The ground-state spin of Fe₆ as a sulfide-bridged octahedron

Sites 1, 3, 4, 6 are Fe³⁺ (s = 5/2); sites 2, 5 are Fe²⁺ (s = 2). H = Σ J Sᵢ·Sⱼ over 12 bonds (model values, cm⁻¹):
J = 300 on 1–3, 1–6, 3–4, 4–6
J = 200 on 1–2, 1–5, 2–3, 2–4, 2–6, 3–5, 4–5, 5–6
Without diagonalizing, which total spin from 0 to 14 has the least energy E(S)? M is the total Sᶻ.

Bounds are rounded outwards (lower ones down, upper ones up). Differences and the percentage come from the printed bounds.

Lieb–Mattis fails on the loop 1–2–3–1, with its 3 antiferromagnetic bonds. A best collinear state turns 3, 6 down and frustrates 1–2, 1–5, 2–4, 4–5, for an energy −15500 + 2×4000 = −7500 and |M| = 4. Others tie with it at |M| = 0.

S(A) sums the spins on the sites A, and a ⊗ b → c gives the sizes of two spins and of their sum. In a coupled state Sᵢ acts as gᵢS(A) (projection theorem), with g = 1 at first. Joining A to B adds the energy K times the product S(A)·S(B), where K = Σ J gᵢgⱼ over the bonds between them:
  Align S(1,4) to 5: g = 1/2.
  Align S(2,5) to 4: g = 1/2.
  Align S(3,6) to 5: g = 1/2.
  S(1,4) with S(3,6), 5 ⊗ 5 → 3: product (12 − 30 − 30)/2 = −24, K = 4×300×(1/2)×(1/2) = 300, energy −7200; g scales by 1/2 and 1/2.
  S(1,3,4,6) with S(2,5), 3 ⊗ 4 → 1: product (2 − 12 − 20)/2 = −15, K = 8×200×(1/4)×(1/2) = 200, energy −3000.
So min E ≤ −7200 − 3000 = −10200, with S = 1. DMRG finds nothing lower, which leaves E(1) ≤ −10200. Any sector with a lower bound above that is out.

Split H − 800M into solvable pieces and their symmetry images, whose minima add up to a lower bound. M′ is a piece's own M:
  50 S(1,2,3)² − 200M′ is least at spin 1: 50×2 − 200×1 = −100 [8 images]
  100 S(1,4)·S(3,6) is least at 5 ⊗ 5 → 0: 100×(−30) = −3000
Bonds in several pieces get their full J: 2×100 = 200 on 1–2; 3×100 = 300 on 1–3 (and bonds equivalent by symmetry). The pieces' fields total 4×200 = 800 on every site. Subtract the squares' s(s+1) terms, 9400. The sum is −8×100 − 3000 − 9400 = −13200, so at M = S, E(S) ≥ −13200 + 800S. That reaches −10200 at S ≈ 3.75, and excludes S ≥ 4.

A moment bound minimizes ⟨H⟩ requiring only ⟨O†O⟩ ≥ 0 for spin polynomials O of a given degree (at degree 3, scalars and vectors on connected sites), and that S² acts as S(S+1) in the moments used. Optimality adds two facts about a sector's lowest state: ⟨[H, Sᵢ·Sⱼ×Sₖ]⟩ = 0, and ⟨[O, [H, O]]⟩ ≥ 0 for O = Σ c Sᵢ·Sⱼ. Certified bounds on E(S) (costs are for S = 1), with a dash where one wasn't run:
S | multiplets | degree 1 (4 moments, <0.1 s) ≥ | degree 2 (24, <0.1 s) ≥ | + optimality (24, <0.1 s) ≥ | + degree 3 (97, 0.5 s) ≥ | trial ≤
0 | 90 | −11701 | −10001 | −10001 | −10001 | −9999
1 | 255 | −12093 | −10201 | −10201 | −10201 | −10200
2 | 381 | −12001 | −10101 | −10101 | −10101 | −10099
3 | 454 | −11598 | −9701 | – | – | –
The spins not listed are already excluded.

Degree 1 removes none; degree 2 removes S = 0, 2 and 3. E(1) is enclosed to 1 cm⁻¹ (0.0098% of 10200). So the ground state has S = 1, and not the collinear 0 or 4. The lowest level of another spin lies between −10101 + 10200 = 99 and −10099 + 10201 = 102 cm⁻¹ higher.

Uncertified mean ⟨Sᶻᵢ⟩ at M = S = 1 in the last relaxation (trial state in brackets): −0.38 (−0.38) on {1,3,4,6}, 1.25 (1.25) on {2,5}. Over all sites they add up to M, apart from rounding.